Stacking of close-packed layers, with V₂, V₃, V₄ and V₆

An infinite stack of close-packed layers has each layer in position A, B or C, unlike the one below. Let δₖ be 1 if layers i − k and i have the same position, and 0 otherwise. The energy is the sum over i of w = V₂δ₂ + V₃δ₃ + V₄δ₄ + V₆δ₆. Bound the least energy per layer, E₀, over all sequences, for (V₂, V₃, V₄, V₆) = (1, −1, −1, 1), (5, 1, −2, 6) and (5, −4, −5, 1).

Call a layer h if its two neighbours have the same position, and c otherwise. Then δ₂ = 1 after h, δ₃ = 1 after cc, δ₄ = 1 after chc, hch or hhh and δ₆ = 1 after ccccc, cchcc, chcch, chchh, chhhc, hcchc, hchch, hchhh, hhchc, hhhch or hhhhh. A sequence is a walk v → v′ on 16 states, the last four symbols, and w(x) is the cost of appending x. For any function u, u(v′) − u(v) telescopes, so E₀ ≥ min [w + u(v′) − u(v)] over all steps. Any cycle's mean cost is an upper bound, and the best u reaches the minimum mean cycle.

For (1, −1, −1, 1), no step is cheaper than appending c to ccch, so E₀ ≥ −1. Let fₖ(v) = min [w + fₖ₋₁(v′)], with f₀ = 0, be the least cost of k steps from v.

v | w(c) | w(h) | f₁ | f₂ | f₃ | f₄ | f₅ | f₆
cccc | 0 | 1 | 0 | 0 | 0 | −1 | −2 | −3
ccch | −1 | 1 | −1 | −1 | −2 | −3 | −4 | −5
cchc | 0 | 0 | 0 | −1 | −2 | −3 | −4 | −4
cchh | 0 | 0 | 0 | −1 | −2 | −3 | −3 | −3
chcc | −1 | 2 | −1 | −2 | −2 | −2 | −2 | −3
chch | −1 | 2 | −1 | −2 | −3 | −4 | −4 | −4
chhc | −1 | 0 | −1 | −2 | −3 | −3 | −3 | −3
chhh | 1 | 0 | 0 | 0 | −1 | −2 | −3 | −3
hccc | −1 | 1 | −1 | −1 | −1 | −1 | −2 | −3
hcch | 0 | 1 | 0 | 0 | −1 | −2 | −3 | −4
hchc | −1 | 1 | −1 | −2 | −3 | −3 | −3 | −3
hchh | 0 | 1 | 0 | −1 | −2 | −3 | −3 | −3
hhcc | −1 | 1 | −1 | −2 | −2 | −2 | −2 | −3
hhch | 0 | 1 | 0 | −1 | −2 | −3 | −3 | −3
hhhc | −1 | 1 | −1 | −2 | −3 | −3 | −3 | −3
hhhh | 0 | 1 | 0 | −1 | −2 | −3 | −3 | −3

Cutting the walk into free pieces of k steps gives E₀ ≥ min fₖ/k = −1, −1, −1, −1, −4/5, −5/6. Karp's algorithm finds the cycle (cccchch) = 7H, which gives E₀ ≤ −4/7, leaving gaps of 27%, 27%, 27%, 27%, 15%, 17%. Gaps are relative to the full range of the energy per layer, from the minimum to the maximum mean cycle, 11/7. Take u = min [fₖ + (4/7)k] over k = 0 to 6. Then no excess Δ = w + u(v′) − u(v) + 4/7 is negative:

v | u | Δ(c) | Δ(h)
cccc | 0 | 4/7 | 0
ccch | −11/7 | 0 | 17/7
cchc | −8/7 | 6/7 | 0
cchh | −5/7 | 0 | 8/7
chcc | −6/7 | 0 | 20/7
chch | −12/7 | 0 | 25/7
chhc | −9/7 | 0 | 8/7
chhh | −1/7 | 3/7 | 0
hccc | −3/7 | 0 | 3/7
hcch | −4/7 | 0 | 10/7
hchc | −9/7 | 0 | 8/7
hchh | −5/7 | 0 | 15/7
hhcc | −6/7 | 0 | 13/7
hhch | −5/7 | 0 | 11/7
hhhc | −9/7 | 0 | 15/7
hhhh | −5/7 | 0 | 11/7

Δ vanishes along chch → hchc → chcc → hccc → cccc → ccch → cchc → chch, which repeats (cccchch), the polytype 7H with layers ABCABCB, so E₀ = (2V₂ + 3V₃ + 3V₄)/7 = −4/7. No other cycle ties. A cheapest fault, …(cccchch) ccchch (cccchch)…, pays 3/7 on hccc → ccch. Now vary V₃ alone. As E₀ is concave, certificates at the crossings and limits (not shown) prove the whole table.

a ground state | E₀ | range
(c) = 3C | 1 + V₃ | V₃ ≤ −2
(cccchch) = 7H | (3V₃ − 1)/7 | −2 ≤ V₃ ≤ −1/4
(ccchch) = 18R | (2V₃ − 1)/6 | −1/4 ≤ V₃ ≤ 1/2
(ch) = 4H | 0 | V₃ ≥ 1/2

For (5, 1, −2, 6), no step is cheaper than appending c to ccch, so E₀ ≥ −2.

v | w(c) | w(h) | f₁ | f₂ | f₃ | f₄
cccc | 7 | 5 | 5 | 3 | 6 | 4
ccch | −2 | 5 | −2 | 1 | −1 | 0
cchc | 7 | 3 | 3 | 1 | 2 | 3
cchh | 0 | 3 | 0 | 1 | 2 | 3
chcc | 1 | 11 | 1 | 2 | 4 | 5
chch | −2 | 11 | −2 | −1 | 0 | 1
chhc | 1 | 3 | 1 | 2 | 3 | 5
chhh | 6 | 3 | 3 | 3 | 4 | 5
hccc | 1 | 5 | 1 | 3 | 4 | 4
hcch | 4 | 5 | 4 | 5 | 5 | 6
hchc | 1 | 9 | 1 | 2 | 3 | 5
hchh | 0 | 9 | 0 | 1 | 2 | 3
hhcc | 1 | 5 | 1 | 2 | 4 | 5
hhch | 4 | 5 | 4 | 5 | 6 | 7
hhhc | 1 | 9 | 1 | 2 | 3 | 5
hhhh | 0 | 9 | 0 | 1 | 2 | 3

So E₀ ≥ min fₖ/k = −2, −1/2, −1/3, 0. Karp's algorithm finds the cycle (ccchch) = 18R, which gives E₀ ≤ 1, leaving gaps of 38%, 19%, 17%, 13%. Gaps are relative to the full range, 8. Take u = min [fₖ − k] over k = 0 to 4. Then no excess Δ = w + u(v′) − u(v) − 1 is negative:

v | u | Δ(c) | Δ(h)
cccc | 0 | 6 | 0
ccch | −4 | 0 | 7
cchc | −1 | 7 | 0
cchh | −1 | 0 | 3
chcc | 0 | 0 | 10
chch | −3 | 0 | 12
chhc | 0 | 0 | 2
chhh | 0 | 5 | 1
hccc | 0 | 0 | 0
hcch | 0 | 2 | 3
hchc | 0 | 0 | 5
hchh | −1 | 0 | 9
hhcc | 0 | 0 | 4
hhch | 0 | 3 | 3
hhhc | 0 | 0 | 8
hhhh | −1 | 0 | 8

Δ vanishes along chch → hchc → chcc → hccc → ccch → cchc → chch, which repeats (ccchch), the polytype 18R with layers ABCABACABCACBCABCB, so E₀ = (2V₂ + 2V₃ + 3V₄)/6 = 1. Other cycles, such as (cccchch) = 7H, have no excess either. In all, 8 steps on 7 states lie on such cycles. The largest eigenvalue of their adjacency matrix is the root 1.1128 of x⁷ − x − 1, whose logarithm, 0.107, is the residual entropy per layer. Now vary V₃ alone.

a ground state | E₀ | range
(c) = 3C | 6 + V₃ | V₃ ≤ −21/2
(cccch) = 10H | (9 + 3V₃)/5 | −21/2 ≤ V₃ ≤ −43/6
(cccchch) = 7H | (4 + 3V₃)/7 | −43/6 ≤ V₃ ≤ 1
(ccchch) = 18R | (2 + V₃)/3 | 1 ≤ V₃ ≤ 6
(chh) = 9R | 8/3 | V₃ ≥ 6

For (5, −4, −5, 1), no step is cheaper than appending c to ccch, so E₀ ≥ −5.

v | w(c) | w(h) | f₁ | f₂ | f₃ | f₄
cccc | −3 | 5 | −3 | −6 | −9 | −12
ccch | −5 | 5 | −5 | −8 | −12 | −16
cchc | −3 | 0 | −3 | −7 | −11 | −14
cchh | 0 | 0 | 0 | −4 | −8 | −12
chcc | −4 | 6 | −4 | −8 | −11 | −14
chch | −5 | 6 | −5 | −9 | −13 | −17
chhc | −4 | 0 | −4 | −8 | −12 | −15
chhh | 1 | 0 | 0 | −3 | −7 | −11
hccc | −4 | 5 | −4 | −7 | −10 | −13
hcch | −4 | 5 | −4 | −7 | −11 | −15
hchc | −4 | 1 | −4 | −8 | −12 | −15
hchh | 0 | 1 | 0 | −4 | −8 | −12
hhcc | −4 | 5 | −4 | −8 | −11 | −14
hhch | −4 | 5 | −4 | −8 | −12 | −16
hhhc | −4 | 1 | −4 | −8 | −12 | −15
hhhh | 0 | 1 | 0 | −4 | −8 | −12

So E₀ ≥ min fₖ/k = −5, −9/2, −13/3, −17/4. Karp's algorithm finds the cycle (c) = 3C, which gives E₀ ≤ −3, leaving gaps of 40%, 30%, 27%, 25%. Gaps are relative to the full range, 5. Take u = min [fₖ + 3k] over k = 0 to 4. Then no excess Δ = w + u(v′) − u(v) + 3 is negative:

v | u | Δ(c) | Δ(h)
cccc | 0 | 0 | 4
ccch | −4 | 0 | 12
cchc | −2 | 0 | 0
cchh | 0 | 0 | 3
chcc | −2 | 0 | 8
chch | −5 | 0 | 14
chhc | −3 | 0 | 2
chhh | 0 | 1 | 3
hccc | −1 | 0 | 5
hcch | −3 | 0 | 11
hchc | −3 | 0 | 2
hchh | 0 | 0 | 4
hhcc | −2 | 0 | 7
hhch | −4 | 0 | 12
hhhc | −3 | 0 | 3
hhhh | 0 | 0 | 4

Δ vanishes along cccc → cccc, which repeats (c), the polytype 3C with layers ABC, so E₀ = V₃ + V₆ = −3. No other cycle ties. A cheapest fault, …(c) hcccc (c)…, pays 4 on cccc → ccch. Now vary V₆ alone.

a ground state | E₀ | range
(c) = 3C | V₆ − 4 | V₆ ≤ 11/7
(cccchch) = 7H | −17/7 | V₆ ≥ 11/7